Lowest level of a polyomino of 19 squares with repulsive, free and hard walls

· · A B · ·
· C D E · ·
· F G H I J
K L M N O ·
· P Q R S ·

In the union of these 19 unit squares, a particle has the energy ∫|∇ψ|² + ∮αψ², so that ∂ψ/∂n + αψ = 0 on the boundary. Here α = ∞ (hard, ψ = 0) along the right of BE; α = 0 (free, or Neumann) along the bottom of J; and α = 0.5 on every other wall. Bound the lowest eigenvalue λ, in the continuum. Then bound the probabilities of some well-occupied squares.

Bounds, including those on probabilities, are rounded outwards (lower ones down, upper ones up). Gaps and the probabilities' ranges come from the printed bounds.

Along a straight run of squares, the energy per unit probability is at least the lowest level of an interval with the same length and end coefficients.

direction | runs | length | α at the ends | level ≥
along x | AB | 2 | 0.5, ∞ | 1.028
along x | CDE | 3 | 0.5, ∞ | 0.525
along x | FGHIJ, KLMNO | 5 | 0.5, 0.5 | 0.138
along x | PQRS | 4 | 0.5, 0.5 | 0.185
along y | ADGMQ, BEHNR | 5 | 0.5, 0.5 | 0.138
along y | CFLP | 4 | 0.5, 0.5 | 0.185
along y | IOS | 3 | 0.5, 0.5 | 0.264
along y | J | 1 | 0, 0.5 | 0.426
along y | K | 1 | 0.5, 0.5 | 0.921

No square's two runs are cheaper than G's, so slicing gives λ ≥ 0.276.

From above, try a piecewise bilinear ψ with these corner values:

 ·  ·  4  4  0  ·  ·
 ·  8  9  7  0  ·  ·
 · 12 15 13  0  8  5
 8 14 19 18 15 10  7
 8 13 19 20 17 12  ·
 · 10 14 15 13  9  ·

Summed over A to S, ∫|∇ψ|² = (106 + 204 + 178 + 240 + 690 + 154 + 136 + 1084 + 616 + 78 + 184 + 184 + 10 + 78 + 174 + 250 + 156 + 160 + 196)/6 = 813 and ∫ψ² = (1348 + 372 + 4444 + 4476 + 1236 + 8176 + 9574 + 5278 + 2716 + 2064 + 4252 + 9598 + 13000 + 11064 + 6648 + 7180 + 10482 + 9586 + 5950)/36 = 9787/3. The integral of ψ² is 5548/3 where α = 0.5. So λ ≤ 5213/9787 ≤ 0.5327.

Hersch's method gives each shared edge its own number p, and adds p∫ψ² over that edge to the energy on one side and −p∫ψ² on the other, which changes nothing in total. Each square then separates into intervals with these Robin coefficients at their ends (α at walls), and λ is at least the lowest square's level. The table gives each interval's two coefficients and its ground state, with rounded constants and coordinates measured within the square, and adds up the exact levels, each rounded down.

square | x ends: ground state | y ends: ground state | level ≥
A | (0.5, 0.71): cos(1.04x − 0.45) | (−0.72, 0.5): cosh(0.790(1−y) + 0.75) | 1.089 − 0.624 = 0.465
B | (−0.71, ∞): sin(0.906(1−x)) | (−0.57, 0.5): cosh(0.603(1−y) + 1.2) | 0.821 − 0.364 = 0.457
C | (0.5, −0.05): cos(0.607x − 0.69) | (−0.27, 0.5): sin(0.297(1−y) + 0.54) | 0.368 + 0.088 = 0.456
D | (0.05, 0.34): cos(0.599x − 0.083) | (−0.36, 0.72): sin(0.300(1−y) + 0.39) | 0.359 + 0.089 = 0.448
E | (−0.34, ∞): sin(1.32(1−x)) | (−1.06, 0.57): cosh(1.14(1−y) + 0.55) | 1.738 − 1.289 = 0.449
F | (0.5, −0.14): cos(0.508x − 0.78) | (−0.05, 0.27): cos(0.438y + 0.11) | 0.258 + 0.192 = 0.450
G | (0.14, 0.16): cos(0.541x − 0.25) | (−0.14, 0.36): cos(0.397y + 0.34) | 0.292 + 0.157 = 0.449
H | (−0.16, 0.08): cosh(0.309(1−x) + 0.27) | (−0.16, 1.06): cos(0.746y + 0.21) | −0.096 + 0.556 = 0.460
I | (−0.08, 0.31): cos(0.436x + 0.18) | (−0.13, 0.5): cos(0.521y + 0.24) | 0.190 + 0.270 = 0.460
J | (−0.31, 0.5): sin(0.181(1−x) + 0.35) | (0, 0.5): cos(0.653y) | 0.032 + 0.426 = 0.458
K | (0.5, −0.63): cosh(0.682x + 0.94) | (0.5, 0.5): cos(0.960y − 0.48) | −0.465 + 0.921 = 0.456
L | (0.63, −0.18): cos(0.540x − 0.86) | (0.12, 0.05): cos(0.408y − 0.29) | 0.291 + 0.166 = 0.457
M | (0.18, 0.01): cos(0.425x − 0.40) | (0.14, 0.14): cos(0.523y − 0.26) | 0.180 + 0.273 = 0.453
N | (−0.01, 0.19): cos(0.410x + 0.024) | (0.13, 0.16): cos(0.532y − 0.24) | 0.167 + 0.282 = 0.449
O | (−0.19, 0.5): cos(0.441x + 0.41) | (0.13, 0.13): cos(0.504y − 0.25) | 0.194 + 0.254 = 0.448
P | (0.5, −0.21): cos(0.411x − 0.88) | (0.5, −0.12): cos(0.532y − 0.75) | 0.168 + 0.283 = 0.451
Q | (0.21, 0): cos(0.443(1−x)) | (0.5, −0.14): cos(0.508y − 0.78) | 0.196 + 0.258 = 0.454
R | (0, 0.2): cos(0.433x) | (0.5, −0.13): cos(0.521y − 0.77) | 0.187 + 0.270 = 0.457
S | (−0.2, 0.5): cos(0.426x + 0.44) | (0.5, −0.13): cos(0.521y − 0.77) | 0.181 + 0.270 = 0.451

Hence λ ≥ 0.448, set by D and O. Subdividing tightens this. Each row below uses the optimal p on its grid for the lower bound, and Rayleigh–Ritz with piecewise biquadratic functions for the upper one. Graded parts grow as 1:3:5:… from both ends.

parts per side | numbers p | functions | lower | upper | gap/upper | time
1 | 27 | 94 | 0.454 | 0.496 | 8.5% | 7 ms
2 equal | 130 | 340 | 0.463 | 0.491 | 5.7% | 10 ms
4 graded | 564 | 1288 | 0.472 | 0.485 | 2.7% | 40 ms
8 graded | 2344 | 5008 | 0.4770 | 0.4825 | 1.1% | 0.2 s
16 graded | 9552 | 19744 | 0.4793 | 0.4816 | 0.48% | 0.9 s

Add a potential ±v where the ground state has probability P. As a trial state it gives λ(±v) ≤ λ ± vP, so with λ ≤ 0.4816, Hersch's lower bounds on λ(+v) and λ(−v) confine P.

place | v | λ(+v) ≥ | λ(−v) ≥ | proved range of P | best trial state
M | 0.5 | 0.5275 | 0.4217 | 9.1% to 12.0% | 10.6%
N | 0.5 | 0.5227 | 0.4258 | 8.2% to 11.2% | 9.6%
Q | 0.5 | 0.5149 | 0.4317 | 6.6% to 10.0% | 8.3%
G | 0.5 | 0.5151 | 0.4342 | 6.7% to 9.5% | 8.0%